The first heavy-hole miniband of a Ge/SiGe superlattice with three layers in 8.5 nm

At zero in-plane momentum, a heavy hole's envelope u(z) has H = −(d/dz) p (d/dz) + V, with p = (38.1/m) meV nm² for a relative mass m. These model layers repeat without end:

layer | material | d (nm) | V (meV) | m
1 | Si0.3Ge0.7 | 1 | 210 | 0.22
2 | Ge | 6 | 0 | 0.2
3 | Si0.15Ge0.85 | 1.5 | 100 | 0.21

Enclose miniband 1 for all Bloch vectors, in meV.

All bounds are rounded outwards (lower ones down, upper ones up). Widths, gaps and percentages come from the printed bounds.

A free (Neumann) cut lets u jump, so it can only lower the levels. A hard (Dirichlet) one forces u = 0, and can only raise them. Neither leaves any dependence on the Bloch vector. Cutting all three interfaces leaves boxes with levels V + p(jπ/d)², from j = 0 if free and j = 1 if hard. Here p ≈ 173.2, 190.5, 181.4 and pπ²/d² ≈ 1709, 52.2, 796. Rounded outwards, the free levels start 0, 52 and the hard ones 53, 209.

Each level is certified by a count. A layer's solution with end values u and w gives ⟨H − E⟩ = a(u² + w²) − 2buw, where q = √(|E − V|/p), a = pq cot qd and b = pq/sin qd (hyperbolic if E < V). Adding these forms gives an exact Schur complement, a cyclic matrix in which neighbouring interfaces couple by −b (the last by +b if u is antiperiodic). So the levels below E number Σ ⌊qd/π⌋, over layers with E > V, plus that matrix's negative pivots (Wittrick–Williams).

By Floquet theory the bottom of miniband 1 is the first periodic level. At E = 22.8, with p and q unrounded in the later columns:

layer | E − V | q | qd | a | b
1 | −187.2 | 1.0397 | 1.040 | 231.50 | 145.51
2 | 22.8 | 0.3460 | 2.076 | −36.43 | 75.30
3 | −77.2 | 0.6523 | 0.978 | 157.29 | 103.61

From the interface before layer 1, the diagonal is 388.79, 195.07, 120.86 and the corner entry −103.61. These rounded entries have pivots 389, 141, 0.70, of the same signs as the exact ones, so the count is 0 + 0 = 0 and the bottom is above 22.8.

The top of miniband 1 is the first antiperiodic level. At E = 29.8:

layer | E − V | q | qd | a | b
1 | −180.2 | 1.0201 | 1.020 | 229.46 | 146.43
2 | 29.8 | 0.3955 | 2.373 | −77.93 | 108.40
3 | −70.2 | 0.6220 | 0.933 | 154.17 | 105.03

From the interface before layer 1, the diagonal is 383.63, 151.53, 76.24 and the corner entry 105.03. These rounded entries have pivots 384, 95.6, −1.3, of the same signs as the exact ones, so the count is 0 + 1 = 1 and the top is below 29.8.

Bisecting on the same count gives the levels for each choice of cut:

cut at | bottom ≥ | top ≤ | excess over the last row's width | time
every interface | 0 | 53 | 668% | –
middle of layer 1 only | 21.20 | 30.90 | 41% | 33 ms on average
middle of layer 2 only | 22.3 | 84.2 | 797% | –
middle of layer 3 only | 19.8 | 31.8 | 74% | –
no cut | 22.84 | 29.74 | – | 32 ms

The free cut in layer 1 loses about 1.6 at the bottom. Adding γu² just after it and subtracting γu² just before it changes nothing in the uncut crystal, but makes the bound 22.42 at γ = 33, 22.84 at γ = 66 and 18.80 at γ = 130 meV nm. These γ are chosen from the uncut crystal's edge state, as about half, once and twice its p(du/dz)/u ≈ 66.1 there.

With no cut, the bottom is also at most 22.85 and the top at least 29.73, so the width lies in [6.88, 6.90]. Miniband 2 starts in [85.72, 85.73], so the gap above lies in [55.98, 56.00].